Anisotropic Rabi model with a Kerr term: lowest level of a sector

A doublet (σz = ±1, σ₊ = σ₋† = |↑⟩⟨↓|) couples to an untruncated oscillator a. In units of a's quantum,
H = a†a + 0.1σz + 0.25a†²a² + (aσ₊ + a†σ₋) + 0.8(a†σ₊ + aσ₋).
Enclose the lowest energy E among the states that H connects to |0,↓⟩ (no quanta).

Bounds, which may include a small safety margin, are rounded outwards (lower ones down, upper ones up). Gaps, misses and percentage errors come from the printed numbers.

aσ₊ annihilates |0,↓⟩, and a†σ₊ and a†σ₋ alternately generate |0,↓⟩, |1,↑⟩, |2,↓⟩, |3,↑⟩, |4,↓⟩, …. In this chain d(n) = ⟨n|H|n⟩ and β(n) = ⟨n−1|H|n⟩², counting sites from 0.
|2j,↓⟩: d(2j) = 2j − 0.1 + 0.25(2j)(2j−1) = j² + 1.5j − 0.1, β(2j) = 2j.
|2j+1,↑⟩: d(2j+1) = (2j+1) + 0.1 + 0.25(2j+1)(2j) = j² + 2.5j + 1.1, β(2j+1) = 0.64(2j+1).
Thus d = −0.1, 1.1, 2.4, 4.6, 6.9, 10.1, 13.4, 17.6, … and β = 0, 0.64, 2, 1.92, 4, 3.2, 6, 4.48, ….

For any weight q > 0, a link can lower the energy by at most qψ(n)² + (β/q)ψ(n−1)², by a completed square. So H ≥ diag R, with R(n) = d(n) − q(n) − β(n+1)/q(n+1) and q(0) = 0. The weights q(2j) = 1.25(2j) and q(2j+1) = 2j+1 give
R(2j) = j² + 1.5j − 0.1 − 1.25(2j) − 0.64 = j² − j − 0.74,
R(2j+1) = j² + 2.5j + 1.1 − (2j+1) − 0.8 = j² + 0.5j − 0.7.
So R = −0.74, −0.7, −0.74, 0.8, 1.26, … and E ≥ R(0) = −0.74.

Now keep sites 0 to 4 exact. For the tail, q(2j) = 1.25(2j) and q(2j+1) = 1.25(2j+1) give
R(2j) = j² + 1.5j − 0.1 − 1.25(2j) − 0.512 = j² − j − 0.612,
R(2j+1) = j² + 2.5j + 1.1 − 1.25(2j+1) − 0.8 = j² − 0.95.
Beyond site 4, R(n) ≥ R(5) = 3.05 ≥ x = −0.704, so there the pivots of H − x, eliminated inwards by p(n) = d(n) − x − β(n+1)/p(n+1), are at least q(n). From q(5) = 6.25, rounding down:
p(4): 7.604 − 3.2/6.25 → 7.092
p(3): 5.304 − 4/7.092 → 4.739
p(2): 3.104 − 1.92/4.739 → 2.698
p(1): 1.804 − 2/2.698 → 1.062
p(0): 0.604 − 0.64/1.062 → 0.001
All are positive, so E ≥ −0.704. The state ψ = (50, −38, 20, −6, 2) has Σψ² = 4384 and Σdψ² = −250 + 1588.4 + 960 + 165.6 + 27.6 = 2491.6, and the links subtract 2(1900√0.64 + 760√2 + 120√1.92 + 12√4) ≥ 5570.1, so ⟨H⟩ ≤ (2491.6 − 5570.1)/4384 ≤ −0.702.

The coupling lowers the level by S = d(0) − E ≈ 0.603. Each row is a separate certificate, whose pivots keep more digits than the worked ones.
last site kept | lower (pivots) | upper (chain cut there) | gap/S | time
1 | −0.73 | −0.49 | 0.40 | 3 ms
2 | −0.713 | −0.671 | 0.070 | 3 ms
3 | −0.7049 | −0.6990 | 0.0098 | 3 ms
4 | −0.70290 | −0.70261 | 4.8e-4 | 3 ms
6 | −0.70277948 | −0.70277920 | 4.6e-7 | 3 ms
7 | −0.7027793400 | −0.7027793339 | 1.0e-8 | 4 ms

The bound −0.74 misses by 6.2% of S, of which 70% is ⟨R⟩ − R(0) and 30% the dropped squares. Uncertified, ⟨a†a⟩ ≈ 0.531 and ⟨σz⟩ ≈ −0.331.

Second-order perturbation theory about site 0 gives −0.1 − 0.64/1.2 ≈ −0.6333, which is too high by 12% of S. Fourth order adds (0.64/1.2²)(0.64/1.2 − 2/2.5) ≈ −0.1185, and the sum, −0.7518, is too low by 8.1% of S. Without the odd links (rotating-wave approximation) the lowest level is the unpaired |0,↓⟩, at −0.1, which is too high by 100% of S.

With the couplings scaled by λ, new round weights, and the miss and S taken from each row's upper bound:
λ | bound from the least R | E | its miss/S
0.25 | −0.14000 | [−0.13379, −0.13378] | 18%
0.5 | −0.2600 | [−0.2400, −0.2399] | 14%
1.5 | −1.700 | [−1.465, −1.464] | 17%
2 | −2.848 | [−2.423, −2.422] | 18%
3 | −5.200 | [−4.732, −4.731] | 10%